An image state outside a dielectric

The image charge is 0.25, and its plane lies β = 4 behind the wall, so v = 0.0625/(z + 4). In atomic units H = −½ d²/dz² + V on the continuum z > 0, with a hard wall at 0 and V = −v. Enclose E, the second level.

Bounds are rounded outwards (lower ones down, upper ones up), and coefficients so as to lower each tangent and raise the parabola. Gaps and percentages come from the printed numbers.

Near 0, v ≈ 1/64 − (1/256)z, and far out v ≈ 0.0625/z − 0.25/z². Since V ≥ −0.0625/z, the Coulomb level with one node, n = 2, gives E ≥ −0.0625²/(2·2²) = −1/2048. V is convex in 1/z, so it lies above its tangent at z = 70, −0.0000457 − 0.05593/z. Hence E ≥ −0.0000457 − 0.05593²/(2·2²) ≥ −0.0004368. V is concave in z², so it lies below the parabola −0.0004565 + 0.000000003755z² that touches at z = 200. Its frequency is ω = √0.00000000751, so E ≤ −0.0004565 + 3.5ω ≤ −0.0001531.

Some values, each from the unrounded v:
z | z·v | V | tangent | parabola
4 | 0.0313 | −0.00781 | −0.0140 | −4.56e-4
10 | 0.0446 | −0.00446 | −0.00564 | −4.56e-4
30 | 0.0551 | −0.00184 | −0.00191 | −4.53e-4
60 | 0.0586 | −9.77e-4 | −9.78e-4 | −4.43e-4
90 | 0.0598 | −6.65e-4 | −6.67e-4 | −4.26e-4
100 | 0.0601 | −6.01e-4 | −6.05e-4 | −4.19e-4
200 | 0.0613 | −3.06e-4 | −3.25e-4 | −3.06e-4
300 | 0.0617 | −2.06e-4 | −2.32e-4 | −1.19e-4
600 | 0.0621 | −1.03e-4 | −1.39e-4 | 8.95e-4

Temple's E ≥ ⟨H⟩ − variance/(ρ − ⟨H⟩) needs a floor ρ under all but two levels. The tangent at z = 150, with n = 3, gives −0.0000106 − 0.0593²/(2·3²) ≥ −0.000206. That is used as ρ.

Lehmann's and Ritz's bounds from z (1 + αz)exp(−αz), with a geometric sequence of α chosen afresh in each row. The moments (uncertified) are Ritz's, and the variance is that of the mixture with the highest Temple bound. Gaps are relative to the binding at the best upper bound.
functions | first α | ratio | ⟨z⟩ | ⟨v⟩ | variance | lower | upper | gap/binding | seconds, given the α
2 | 0.02 | 3 | 126 | 6.81e-4 | 9.0e-9 | −0.000430 | −0.000375 | 0.15 | 0.02
3 | 0.02 | 3 | 126 | 6.85e-4 | 2.2e-9 | −0.000389 | −0.000375 | 0.037 | 0.02
4 | 0.006 | 3 | 136 | 6.18e-4 | 1.6e-9 | −0.0003806 | −0.0003726 | 0.021 | 0.02
6 | 0.006 | 2 | 120 | 6.98e-4 | 2.6e-10 | −0.00037919 | −0.00037825 | 0.0025 | 0.03
9 | 0.01 | 1.5 | 120 | 6.92e-4 | 1.2e-11 | −0.000378446 | −0.000378382 | 1.7e-4 | 0.03
13 | 0.005 | 1.5 | 120 | 6.92e-4 | 7.3e-15 | −0.000378390441 | −0.000378390399 | 1.1e-7 | 0.05

So −0.000378390441 ≤ E ≤ −0.000378390399. Half of the variance comes from z < 5.8 with two functions, and from z < 43 with 13. Relative to the binding energy, the earlier lower bounds fall short of the best upper one by 29% (Coulomb) and 15% (tangent). The state is bound by about 10.3 meV, 6.4 nm above the wall on average.

Some low levels:
level | tangent | parabola | lower | upper
1 | −0.001372 | −0.000721 | −0.00121356 | −0.00121354
2 | −0.0004368 | −0.0001531 | −0.00037840 | −0.00037839
The first two levels' upper bounds give binding energies in the ratio 3.2, against 4 for 1/z. Two more cases were skipped as too weakly bound.